Sums of squares for a spin-½ chain with XYY, YYX, XZ, ZX and YY terms

Each site n ∈ ℤ has a spin ½, with Pauli matrices Xₙ, Yₙ, Zₙ, and

H = Σₙ [−XₙYₙ₊₁Yₙ₊₂ − YₙYₙ₊₁Xₙ₊₂ − 0.5 (XₙZₙ₊₁ + ZₙXₙ₊₁) + YₙYₙ₊₁].

Bound the ground-state energy per site, e, by writing H as a constant plus squares.

Bounds are rounded outwards (lower ones down, upper ones up), but values after ≈ are rounded to the nearest. Gaps come from the printed numbers.

Term by term, e ≥ −4. Anticommuting terms do better, with a term shared among its translates where that helps: (−0.5X₁Y₂Y₃ − 0.5X₁Z₂ − 0.5X₂Y₃Y₄)² = 0.75 and (−Y₁Y₂X₃ − 0.5Z₂X₃ + Y₃Y₄)² = 2.25, so e ≥ −√0.75 − 1.5 ≥ −2.367.

A square A†A has a nonnegative mean, and a Pauli string's lies in [−1, 1]. Write ≃ for equality once summed over translates.
A = 3 − 2X₁Y₂Y₃ − 2X₂Y₃Y₄ has A†A = 17 − 12X₁Y₂Y₃ − 12X₂Y₃Y₄ ≃ 17 − 24X₁Y₂Y₃.
B = 2 + 2Y₃Y₄ − Z₃X₄ − Y₁Y₂X₃ − Y₂Y₃X₄ has B†B = 11 − 4X₃Z₄ + 8Y₃Y₄ − 4Z₃X₄ − 4Y₁Y₂X₃ − 4Y₂Y₃X₄ ≃ 11 − 4X₁Z₂ + 8Y₁Y₂ − 4Z₁X₂ − 8Y₁Y₂X₃.
The summand of H is then ≃ (1/24) A†A + (1/8) B†B − 25/12, so e ≥ −25/12 ≈ −2.0833.

A better choice:
C = 12 − 4X₂Z₃ + 7Y₂Y₃ − 2X₁Y₂Y₃ − 6X₂Y₃Y₄ − 6X₃Y₄Y₅ has C†C = 285 − 28X₁ − 96X₂Z₃ + 168Y₂Y₃ − 56Z₂X₃ − 48X₁Y₂Y₃ + 16X₁Z₂X₃ − 144X₂Y₃Y₄ − 144X₃Y₄Y₅ ≃ 285 − 28X₁ − 96X₁Z₂ + 168Y₁Y₂ − 56Z₁X₂ − 336X₁Y₂Y₃ + 16X₁Z₂X₃.
D = 7 + 2X₂ + 4Y₃Y₄ − 4Z₃X₄ − 4Y₁Y₂X₃ − 4Y₂Y₃X₄ has D†D = 117 + 28X₂ − 32X₃Z₄ + 56Y₃Y₄ − 56Z₃X₄ − 56Y₁Y₂X₃ + 16X₂Y₃Y₄ − 16X₂Z₃X₄ − 56Y₂Y₃X₄ ≃ 117 + 28X₁ − 32X₁Z₂ + 56Y₁Y₂ − 56Z₁X₂ + 16X₁Y₂Y₃ − 16X₁Z₂X₃ − 112Y₁Y₂X₃.
E = 5 + 3Y₃Y₄ − Z₃X₄ − 3Y₁Y₂X₃ − 3Y₂Y₃X₄ − Y₃Y₄X₅ has E†E = 54 − 6X₅ − 6X₃Z₄ + 30Y₃Y₄ − 10Z₃X₄ − 30Y₁Y₂X₃ − 30Y₂Y₃X₄ + 2X₃Z₄X₅ − 10Y₃Y₄X₅ ≃ 54 − 6X₁ − 6X₁Z₂ + 30Y₁Y₂ − 10Z₁X₂ + 2X₁Z₂X₃ − 70Y₁Y₂X₃.
The summand of H is then ≃ 0.00319 C†C + 0.0045 D†D + 0.0071 E†E − 1.81905 + 0.00592 X₁ − 0.00716 X₁Z₂ − 0.00092 Y₁Y₂ + 0.00164 Z₁X₂ − 0.00016 X₁Y₂Y₃ + 0.00676 X₁Z₂X₃ + 0.001 Y₁Y₂X₃, so e ≥ −1.84261, after subtracting the sizes of the leftover strings.

Matrix-product states of bond dimension χ give e ≤ −1.541 (χ = 2), −1.602 (χ = 4) and −1.627 (χ = 8 to 32). From its unrounded means, the best has ⟨C†C⟩ = 24.4, ⟨D†D⟩ = 18.7 and ⟨E†E⟩ = 4.4. With their weights these contribute 0.078 + 0.084 + 0.031 = 0.193 to its excess of about 0.216 over −1.84261, and the leftover strings the rest. The best product state found has −1.5419, which puts the correlation energy at about 0.0851. Gaps to −1.627 below are fractions of that.

A semidefinite program finds the best squares built from all strings, of limited length, in a window of sites, with leftover terms of H bounded by their size:

most factors | most sites spanned | window | strings | e ≥ | gap | time
1 | 1 | 4 | 13 | −4 | 28× | 0.01 s
1 | 1 | 12 | 37 | −4 | 28× | 0.02 s
2 | 2 | 4 | 40 | −1.834 | 243% | 0.02 s
2 | 2 | 10 | 112 | −1.788 | 189% | 0.3 s
2 | 3 | 6 | 100 | −1.684 | 67% | 0.2 s
3 | 3 | 4 | 112 | −1.795 | 197% | 0.1 s
3 | 3 | 6 | 208 | −1.643 | 19% | 2 s
2 | 3 | 10 | 184 | −1.673 | 54% | 2 s

So −1.643 ≤ e ≤ −1.627. The lower bound comes from the row (3, 3, 6), by a separate certificate that is not printed. The row (2, 3, 6) falls from −1.684 to −1.738 when the squares may not use Yₙ anywhere, −1.704 without XₙYₙ₊₁, −1.704 without YₙXₙ₊₁, −1.701 without Zₙ, −1.699 without XₙZₙ₊₁, −1.699 without ZₙXₙ₊₁, −1.698 without Xₙ and −1.692 without YₙYₙ₊₁. Other strings, which it uses no more than these, were not tested.

uncertified mean | best row's optimum | trial state
XₙYₙ₊₁Yₙ₊₂ | 0.451 | 0.426
YₙYₙ₊₁Xₙ₊₂ | 0.451 | 0.426
XₙZₙ₊₁ | 0.092 | 0.072
ZₙXₙ₊₁ | 0.092 | 0.072
YₙYₙ₊₁ | −0.648 | −0.702
Xₙ | −0.396 | −0.420
XₙZₙ₊₁Xₙ₊₂ | 0.023 | −0.009